A few dressed operators in place of all of T1 and T2: one C–H σ bond and one Ge–C σ bond of germene with its C–H4 bond stretched to 1.90 Å

Germene (CH₄Ge, SMILES C=[GeH2]), with its C–H4 bond stretched from 1.08 to 1.90 Å. Bond lengths in Å: C–Ge 1.80. We keep 4 electrons in 4 localized RHF/def2-SVP orbitals, and freeze the other 38. Filled in the mean field: 1 = σ(C–Ge), 2 = σ(C–H4). Empty: 3 = σ*(C–H4), 4 = σ*(C–Ge).

H = Σ h_pq E_pq + ½ Σ (pq|rs)(E_pq E_rs − δ_qr E_ps), where E_pq = a_p†a_q + b_p†b_q, and a and b annihilate up and down electrons. Our bounds are for this finite model, defined by these rounded integrals, with h_pq = h_qp, (pq|rs) = (qp|rs) = (rs|pq) and all others zero. All energies are in millihartree.
h11 = −1981, h22 = −1510, h33 = −1340, h44 = −1019, h12 = −59, h13 = −41, h14 = −213, h23 = −201, h24 = 1, h34 = −39
(11|11) = 610, (11|22) = 334, (11|33) = 376, (11|44) = 486, (22|22) = 457, (22|33) = 473, (22|44) = 288, (33|33) = 526, (33|44) = 324, (44|44) = 434
(12|12) = 26, (13|13) = 27, (14|14) = 100, (23|23) = 159, (24|24) = 11, (34|34) = 16
(11|12) = −18, (11|13) = −6, (11|14) = 94, (11|23) = 119, (11|24) = 10, (11|34) = −8, (22|12) = 33, (22|13) = 23, (22|14) = 61, (22|23) = −12, (22|24) = −12, (22|34) = 3, (33|12) = 30, (33|13) = 22, (33|14) = 89, (33|23) = 7, (33|24) = −14, (33|34) = −2, (44|12) = −15, (44|13) = −5, (44|14) = 63, (44|23) = 98, (44|24) = 9, (44|34) = −9
(12|13) = 25, (12|14) = 9, (12|23) = −1, (12|24) = 3, (12|34) = 13, (13|14) = 5, (13|23) = 8, (13|24) = 8, (13|34) = 16, (14|23) = 46, (14|24) = −10, (14|34) = −7, (23|24) = 4, (23|34) = −9, (24|34) = 10

Can we bound the energy E of the lowest singlet to within 0.2 with a few well-chosen sums of cubic operators? The variational 2-RDM (two-electron reduced density matrix) lower bound, or bootstrap, is a semidefinite program. Its unknowns are the one- and two-body moments (expectation values), and it minimizes ⟨H⟩ under conditions that the true state meets. The moments that it finds, the minimizer, need not be those of any state. They can be taken real, and averaged over spin rotations. We start with the sum rules ⟨N⟩ = 4, ⟨E_pq N⟩ = 4⟨E_pq⟩ and ⟨S²⟩ = 0, and with ⟨O†O⟩ ≥ 0 for every O that removes two electrons (the P condition), adds two (Q) or moves one (G). The three-index conditions T1 and T2 are large, so we impose them only on a few chosen operators, such as eigenvectors of their matrices at the current minimizer. Each can give a separate inequality, or a row of a small matrix, which covers their combinations too. At each step we try further conditions, shortlist them by their results, and from that list keep the cheapest that meets the target, or else the cheapest that gains at least three quarters as much as the best.

For orbital 1, say, α1 = a1†a1, β1 = b1†b1, α1′ = 1 − α1, n1 = E11, m1 = 2 − n1, S1 is its spin, and z1 and d1 project on zero and double occupation. A configuration lists the number of electrons in each orbital. The upper bound comes from a trial state, here the lowest singlet eigenvector, at −4682.914. Its main configurations, with their weights rounded down, are 2200 93.1%, 2020 6.1%, 0202 0.35%, 1111 0.23%, 2011 0.07%, 0022 0.03%. Numbers are computed in floating point unless they are called proved. Proved bounds are rounded outwards. Unproved energies and gains can be off by 1 in their last digit, as we round them so that they add up. Working uses the printed numbers, an expectation value given without working uses the unrounded moments, and a 0 may be a small number rounded.

Step 1. P, Q and G give −4684.102, which leaves a gap of 1.188. We show a few of the moments, rounded, in units of 10⁻⁴. We mostly pick ones that differ a lot from the trial state's, or that a test below depends on.
moment | meaning | trial state | minimizer
m1m2 | holes in σ(C–Ge) times holes in σ(C–H4) | 40 | 103
m1n3 | holes in σ(C–Ge) times electrons in σ*(C–H4) | 47 | 107
m2n3 | holes in σ(C–H4) times electrons in σ*(C–H4) | 2505 | 2547
m2n4 | holes in σ(C–H4) times electrons in σ*(C–Ge) | 59 | 114
n3n4 | electrons in σ*(C–H4) times electrons in σ*(C–Ge) | 47 | 108
E41² | a pair from σ(C–Ge) to σ*(C–Ge) | −1231 | −1312
E31E42 | electrons from σ(C–Ge) to σ*(C–H4) and from σ(C–H4) to σ*(C–Ge) | 76 | −113
Against the trial state, the minimizer changes the terms of H that move no electrons by +1.50. Among the others, it saves most on moving two electrons from σ(C–Ge) and σ(C–H4) to σ*(C–H4) and σ*(C–Ge) (−1.22), then a pair from σ(C–Ge) to σ*(C–Ge) (−0.81), then a pair from σ(C–H4) to σ*(C–H4) (−0.62).

Erdahl's T1 condition is ⟨O†O + OO†⟩ ≥ 0 for any sum O of products of three annihilators. The three-body terms cancel. T2 is like T1, but for products of a creator followed by two annihilators.
We count one eigenvector for each spin multiplet, and mark the quartets with a star. T1's lowest eigenvalues are −19, −18, −17, −15, −14. T2's lowest eigenvalues are −34, −33, −32, −31, −27. The lowest eigenvector of T2 begins 0.34 b2†b3b1 − 0.27 a1†b2a2 + 0.24 b4†b3b2 + 0.24 a4†b3a3 + 0.23 a2†a3b2. These terms carry 36% of its weight, and on their own give ⟨O†O + OO†⟩ = 152, so the small terms are what makes it negative.

To find the numbered tests, we scan thousands of simple three-index inequalities at the minimizer, and pick a few that it breaks, favouring short ones with a large estimated gain.

(1) This tests the spins and occupations of σ(C–Ge), σ(C–H4) and σ*(C–H4) with the T1 operators u = a1a2b3 and v = b1a2a3, writing (u,v) for ⟨u†v + vu†⟩.
(u,u) = ⟨α1α2β3 + α1′α2′β3′⟩ = ⟨½ n3 + ¼ m1m2 − ¼ m1n3 − ¼ m2n3 + ⅓ S1·S2 − ⅓ S1·S3 − ⅓ S2·S3⟩ = ½(1286) + ¼(103) − ¼(107) − ¼(2547) + ⅓(−16) − ⅓(14) − ⅓(−13) ≈ −0.4, which is already impossible
(v,v) = ⟨β1α2α3 + β1′α2′α3′⟩ = ⟨½ n3 + ¼ m1m2 − ¼ m1n3 − ¼ m2n3 − ⅓ S1·S2 − ⅓ S1·S3 + ⅓ S2·S3⟩ = ½(1286) + ¼(103) − ¼(107) − ¼(2547) − ⅓(−16) − ⅓(14) + ⅓(−13) ≈ 1.6
(u,v) = ⟨−a1†b3†b1a3⟩ = ⟨⅔ S1·S3⟩ = ⅔(14) ≈ 9.3
For O = u − v, (O,O) = −0.4 + 1.6 − 2(9.3) = −17.4, which is impossible. The trial state gives 3.1. Mixing in 17.4/20.5 ≈ 85% of the trial state would repair it, so alone it can close at most that much of the gap.

T2′ extends T2 by letting each of its two squares add its own single annihilators, on any of the same orbitals, to O. Three sets in braces give the orbitals for each of O's three factors. Eigenvectors halfway to the trial state are taken at the mean of its moments and the minimizer's. Hastings's perturbative operators are [T, a_p] for empty p and [T†, a_p] for filled p, where T = ½ Σ (pi|qj) E_pi E_qj/(ε_i + ε_j − ε_p − ε_q), over filled i, j and empty p, q, has the double excitations of first-order perturbation theory, and ε is the diagonal of the Fock matrix.
A condition's cost is its number of Lagrange multipliers: one for an equation or inequality, and r(r + 1)/2 for each spin block with r rows, which makes 424 for P, Q and G. Its gain is the rise in the bound when we add it and solve again.
To search for good orbitals for a type of condition, we estimate the gains of many choices, solve with up to three of the most promising, and list the best. Other candidates may just take the orbitals of a numbered test. In all we solve with 14 conditions, and list 12.
condition | cost | gain
lowest T1 eigenvector | 1 | 0.177
(1) alone | 1 | 0.106
3 lowest T1 eigenvectors as separate inequalities | 3 | 0.228
3 lowest T2 eigenvectors as separate inequalities | 3 | 0.258
3 lowest T1 eigenvectors as one matrix | 6 | 0.244
3 lowest T1 eigenvectors halfway to the trial state as one matrix | 6 | 0.282
3 lowest T2 eigenvectors as one matrix | 6 | 0.303
3 lowest T2 eigenvectors halfway to the trial state as one matrix | 6 | 0.398
6 lowest T2 eigenvectors as one matrix | 21 | 0.401
T1 on {2}{1,2}{3,4} | 24 | 0.343
T2′ on the commutators [H, a_p] | 78 | 0.001
T2′ on the perturbative operators | 78 | 0.038
We keep the 3 lowest T2 eigenvectors halfway to the trial state as one matrix, and the gap falls to 0.790.

Step 2. The unit is now 10⁻⁵.
moment | meaning | trial state | minimizer
d3 | σ*(C–H4) doubly occupied | 6178 | 6267
z2 | σ(C–H4) empty | 6239 | 6315
m1m2 | holes in σ(C–Ge) times holes in σ(C–H4) | 405 | 696
S1·S3 | spin correlation of σ(C–Ge) and σ*(C–H4) | 56 | 119
E41² | a pair from σ(C–Ge) to σ*(C–Ge) | −12310 | −13038

T1's lowest eigenvalues are −179, −170, −135, −103, −80. T2's lowest eigenvalues are −292, −276, −261, −235, −200. The lowest eigenvector of T2 begins 0.32 a4†a3b2 − 0.28 a1†b2a2 − 0.25 a1†a3b2 − 0.25 b3†b4b2 − 0.24 a2†b4a1. These terms carry 36% of its weight, and on their own give ⟨O†O + OO†⟩ = 696.

(2) This tests the spins and occupations of σ(C–H4), σ*(C–H4) and σ*(C–Ge) with the T2 operators u = b3†a3a4, v = b2†a2a4 and w = b1†a1a3.
(u,u) = ⟨α3β3′α4 + α3′β3α4′⟩ = ⟨½ n3 − d3 + ⅔ S3·S4⟩ = ½(12794) − 6267 + ⅔(−177) = 12
(v,v) = ⟨α2β2′α4 + α2′β2α4′⟩ = ⟨½ m2 − z2 + ⅔ S2·S4⟩ = ½(12838) − 6315 + ⅔(110) ≈ 177
(w,w) = ⟨α1β1′α3 + α1′β1α3′⟩ = ⟨½ m1 − z1 + ⅔ S1·S3⟩ = ½(1174) − 472 + ⅔(119) ≈ 194
(u,v) = ⟨−a2†b3†b2a3⟩ = ⟨⅔ S2·S3⟩ = ⅔(−136) ≈ −91
(u,w) = ⟨a4†b1†b3a1⟩ = ⟨−⅙ E43m1 + ⅓ E41E13⟩ = −⅙(95) + ⅓(139) = 30.5
(v,w) = 0
For O = 7u + 4v − w, (O,O) = 49(12) + 16(177) + 194 + 56(−91) − 14(30.5) − 8(0) = −1909, which is impossible. The trial state gives 163.

condition | cost | gain
lowest T1 eigenvector | 1 | 0.228
3 lowest T1 eigenvectors as separate inequalities | 3 | 0.354
3 lowest T2 eigenvectors as separate inequalities | 3 | 0.391
3 lowest T1 eigenvectors as one matrix | 6 | 0.373
3 lowest T1 eigenvectors halfway to the trial state as one matrix | 6 | 0.380
3 lowest T2 eigenvectors as one matrix | 6 | 0.392
6 lowest T2 eigenvectors as separate inequalities | 6 | 0.413
(2) with any coefficients | 6 | 0.131
3 lowest T2 eigenvectors in one matrix with those kept | 21 | 0.456
T2 on {2,3,4}†{1}{3} | 27 | 0.063
We keep the 3 lowest T2 eigenvectors as separate inequalities, and the gap falls to 0.399.

Step 3. The unit is now 10⁻⁴.
moment | meaning | trial state | minimizer
m2 | holes in σ(C–H4) | 1276 | 1318
n3 | electrons in σ*(C–H4) | 1270 | 1311
m2n3 | holes in σ(C–H4) times electrons in σ*(C–H4) | 2505 | 2594
E32² | a pair from σ(C–H4) to σ*(C–H4) | −4794 | −4875
E42E23 | electrons from σ(C–H4) to σ*(C–Ge) and from σ*(C–H4) to σ(C–H4) | 92 | 101

T1's lowest eigenvalues are −6.5, −5.8, −3.9, −3.4, −2.9. T2's lowest eigenvalues are −11, −9.2, −8.3, −7.8, −7.1. The lowest eigenvector of T2 begins 0.34 a3†b4a1 − 0.33 b2†b4b1 − 0.30 a3†a4b1 − 0.29 a2†b4a1 + 0.24 a3†b3a3. These terms carry 46% of its weight, and on their own give ⟨O†O + OO†⟩ = 46.

(3) This tests the amplitude for moving an electron from σ*(C–H4) to σ*(C–Ge) with the T1 operators u = a2a3b3, v = a2a3b4 and w = a2a4b4.
(u,u) = ⟨α2α3β3 + α2′α3′β3′⟩ = ⟨½ m2 + d3 − ½ m2n3⟩ = 2
(v,v) = ⟨α2α3β4 + α2′α3′β4′⟩ = ⟨½ m2 − ¼ m2n3 − ¼ m2n4 + ¼ n3n4 + ⅓ S2·S3 − ⅓ S2·S4 − ⅓ S3·S4⟩ = 6
(w,w) = ⟨α2α4β4 + α2′α4′β4′⟩ = ⟨½ m2 + d4 − ½ m2n4⟩ = 674
(u,v) = ⟨−b4†b3α2′ + b4†b3α3⟩ = ⟨½ n3E43 − ⅓ E43m2 + ⅙ E42E23⟩ = 1
(u,w) = ⟨a4†b4†b3a3⟩ = ⟨½ E43²⟩ = 32
(v,w) = ⟨−a4†a3α2′ + a4†a3β4⟩ = ⟨½ E43n4 − ⅙ E43m2 − ⅙ E42E23⟩ = −51
For O = 9u − 8v − w, (O,O) = 81(2) + 64(6) + 674 − 144(1) − 18(32) + 16(−51) = −316, which is impossible. The trial state gives 33.

condition | cost | gain
3 lowest T1 eigenvectors as separate inequalities | 3 | 0.066
3 lowest T2 eigenvectors as separate inequalities | 3 | 0.076
3 lowest T1 eigenvectors as one matrix | 6 | 0.096
3 lowest T1 eigenvectors halfway to the trial state as one matrix | 6 | 0.100
3 lowest T2 eigenvectors as one matrix | 6 | 0.094
3 lowest T2 eigenvectors halfway to the trial state as one matrix | 6 | 0.097
(3) with any coefficients | 6 | 0.026
6 lowest T1 eigenvectors as one matrix | 21 | 0.151
3 lowest T2 eigenvectors in one matrix with those kept | 45 | 0.158
We keep the 6 lowest T1 eigenvectors as one matrix, and the gap falls to 0.248.

Step 4. The unit is now 10⁻⁵.
moment | meaning | trial state | minimizer
m2 | holes in σ(C–H4) | 12760 | 12950
z2 | σ(C–H4) empty | 6239 | 6375
m2n3 | holes in σ(C–H4) times electrons in σ*(C–H4) | 25052 | 25517
S2·S3 | spin correlation of σ(C–H4) and σ*(C–H4) | −153 | −94
E32² | a pair from σ(C–H4) to σ*(C–H4) | −47937 | −48453
Against the trial state, the minimizer changes the terms of H that move no electrons by +0.536. Among the others, it saves most on moving a pair from σ(C–H4) to σ*(C–H4) (−0.819), then a pair from σ(C–Ge) to σ*(C–Ge) (−0.335).

T1's lowest eigenvalues are −36, −32, −15, −11, −9.2. T2's lowest eigenvalues are −112, −87, −47, −44, −40. The lowest eigenvector of T2 begins 0.47 b3†b3b2 − 0.47 a2†a3b2 − 0.35 a3†b3a3 + 0.31 a3†a3b2 + 0.24 a2†b3a2. These terms carry 72% of its weight, and on their own give ⟨O†O + OO†⟩ = 10258.

(4) This tests the amplitude for moving two electrons from σ(C–H4) and σ*(C–H4) to σ(C–Ge) and σ*(C–Ge) with the T2 operators u = b2†a1a2, v = b4†a2a3 and w = b3†a2a3.
(u,u) = ⟨α1α2β2′ + α1′α2′β2⟩ = ⟨½ m2 − z2 + ⅔ S1·S2⟩ = 28
(v,v) = ⟨α2α3β4′ + α2′α3′β4⟩ = ⟨½ n3 − ¼ m2n3 + ¼ m2n4 − ¼ n3n4 + ⅓ S2·S3 + ⅓ S2·S4 + ⅓ S3·S4⟩ = 20
(w,w) = ⟨α2α3β3′ + α2′α3′β3⟩ = ⟨½ n3 − d3 + ⅔ S2·S3⟩ = 75
(u,v) = ⟨a1†b4†b2a3⟩ = ⟨⅙ E12E43 + ⅓ E42E13⟩ = −23
(u,w) = ⟨a3†b2†b3a1⟩ = ⟨⅙ E21n3 + ⅓ E31E23⟩ = −32
(v,w) = ⟨b4†b3α2′ − b4†b3α3⟩ = ⟨−½ n3E43 + ⅓ E43m2 − ⅙ E42E23⟩ = −10
For O = 2u + 2v + w, (O,O) = 4(28) + 4(20) + 75 + 8(−23) + 4(−32) + 4(−10) = −85, which is impossible. The trial state gives 62.

condition | cost | gain
lowest T2 eigenvector | 1 | 0.028
3 lowest T1 eigenvectors as separate inequalities | 3 | 0.019
3 lowest T2 eigenvectors as separate inequalities | 3 | 0.028
3 lowest T1 eigenvectors as one matrix | 6 | 0.024
3 lowest T1 eigenvectors halfway to the trial state as one matrix | 6 | 0.044
3 lowest T2 eigenvectors as one matrix | 6 | 0.037
(4) with any coefficients | 6 | 0.008
3 lowest T1 eigenvectors in one matrix with those kept | 45 | 0.042
3 lowest T2 eigenvectors in one matrix with those kept | 45 | 0.064
We keep the 3 lowest T2 eigenvectors in one matrix with those kept, and the gap falls to 0.184.

These four additions cost 75, and meet the target. Leaving out each addition in turn would lose 0.000, 0.000, 0.118 and 0.064. So step 1's addition, the costliest that the target can spare, could now be dropped, which would save 6 and leave a gap of 0.184. For comparison, P, Q and G would leave 0.114 with all of T1 at a cost of 220, or 0.000 with all of T2′ at a cost of 2928.

For the conditions that we kept, the Lagrange multipliers write H as a constant plus terms with nonnegative expectation values (a sum-of-squares certificate, too long to print). Rounding them and the trial state, checking in exact arithmetic and rounding the result outwards proves −4683.098 ≤ E ≤ −4682.913.
Evaluating the certificate in the trial state shows where the remaining gap is, rounded so as to add up: 0.020 in P, 0.033 in Q, 0.059 in G, 0.011 in step 3's addition and 0.061 in step 4's addition. The other conditions have under 0.001 each.